Glauber dynamics of the Ising ferromagnet in a field on the cubic lattice

Every site of the cubic lattice (each site has 6 neighbours) has a spin + or −. A configuration's weight has a factor 4/3 per bond with equal spins and 3 per +. At rate 1 each site is redrawn given the rest. Bound the generator's least nonzero decay rate Δ, for all large periodic systems whose sides are multiples of 6 cells.

All bounds and ranges are rounded outwards (lower limits down, upper ones up). The percentage width comes from the printed bounds.

Dobrushin's bound. A one-site difference between two coupled copies heals at rate 1. It spreads to a neighbour no faster than its influence, the total variation by which it changes that neighbour's law. So Δ ≥ 1 − Σ influence. Throughout, outside neighbours are treated as independent, even if shared or adjacent, which only adds cases. A site's law, as one neighbour (the partner) changes, with one row for each value of its odds:
other neighbours | odds +:− without the partner | P(+) if the partner is +, − | influence (decimals rounded up)
+++++ | 1024:81 | 4096/4339, 256/283 | 0.0395
++++− | 64:9 | 256/283, 16/19 | 336/5377
+++−− | 4:1 | 16/19, 3/4 | 7/76
++−−− | 9:4 | 3/4, 27/43 | 21/172
+−−−− | 81:64 | 27/43, 243/499 | 0.1410
−−−−− | 729:1024 | 243/499, 2187/6283 | 0.1389
With the largest influences rounded up, 1 − (6·0.141) gives Δ ≥ 0.154.

Pairs. Minus the generator is a sum H of projectors hₓ = 1 − (conditional average over site x), which commute unless adjacent, so H² ≥ H + Σ{h,h′} over bonds. Also {h,h′} ≥ −c(h + h′), with c the two sites' maximal correlation given the rest. The largest distinct values:
their odds without each other | joint weights | c²
81:64, 81:64 | [[6561,3888], [3888,4096]] | 0.01986
So the largest c equals the largest influence, and this gains nothing on Dobrushin.

The coefficient of h may depend on the other sites, which h leaves alone. An exact check shows {h,h′} + ah + a′h′ ≥ 0 with these a, listed by the site's odds without its partner, for partner +, −:
1024:81 → 0.09, −0.02; 64:9 → 0.12, −0.02; 81:64 → 0.28, 0.03; 729:1024 → 0.43, 0.09; 4:1 → 0.15, −0.01; 9:4 → 0.2, 0
Over its bonds, a site's a add up to 6·0.09 = 0.54 amid ++++++; −0.02 + 5·0.12 = 0.58 amid +++++−; −2·0.02 + 4·0.15 = 0.56 amid ++++−−; −3·0.01 + 3·0.2 = 0.57 amid +++−−−; 2·0.28 + 4·0 = 0.56 amid ++−−−−; 5·0.03 + 0.43 = 0.58 amid +−−−−−; 6·0.09 = 0.54 amid −−−−−−. The largest possible sum is 0.58, so Δ ≥ 0.42.

Clusters. A semidefinite program shares the products in H² among the bonds and the connected sets of k sites, so that each set's Σb{h,h′} + Σah is ≥ 0 for every boundary. Then Δ ≥ 1 − Σa, summed over the sets that contain a site.
k | shapes | boundary cases | Δ ≥ (each a constant) | Δ ≥ (each a depends on the neighbours) | unknowns in the latter | seconds
2 | 1 | 21 | 0.154 | 0.462 | 12 | 0.03
3 | 1 | 126 | 0.157 | 0.510 | 41 | 0.2
4 | 3 | 830 | 0.172 | 0.559 | 95 | 6
Without the positive products of non-neighbours, k = 4 gives 0.488.

Upper bound. Δ ≤ ⟨H²⟩/⟨H⟩ for any test function. Take Σεₓuₓ, with u = 1, −1 on +, − and ε of one sign. With dₓ = hₓuₓ, the ratio is 1 + 2Σ_bonds Re(ε*ε′)⟨dd′⟩/Σ_sites |ε|²⟨d²⟩. Each average lies between its extremes over all boundary conditions of a surrounding patch:
patch | ⟨d²⟩ | ⟨dd′⟩ | Δ ≤
12 sites (0.03 s) | 0.265 to 0.646 | −0.0693 to −0.0124 | 0.885
14 sites (0.04 s) | 0.266 to 0.593 | −0.0622 to −0.0125 | 0.874
20 sites (1 s) | 0.271 to 0.454 | −0.0444 to −0.0127 | 0.833
Per cell, the last is 1 + (−6·0.0127)/(0.454). So 0.559 ≤ Δ ≤ 0.833, a width of 33% of the upper bound.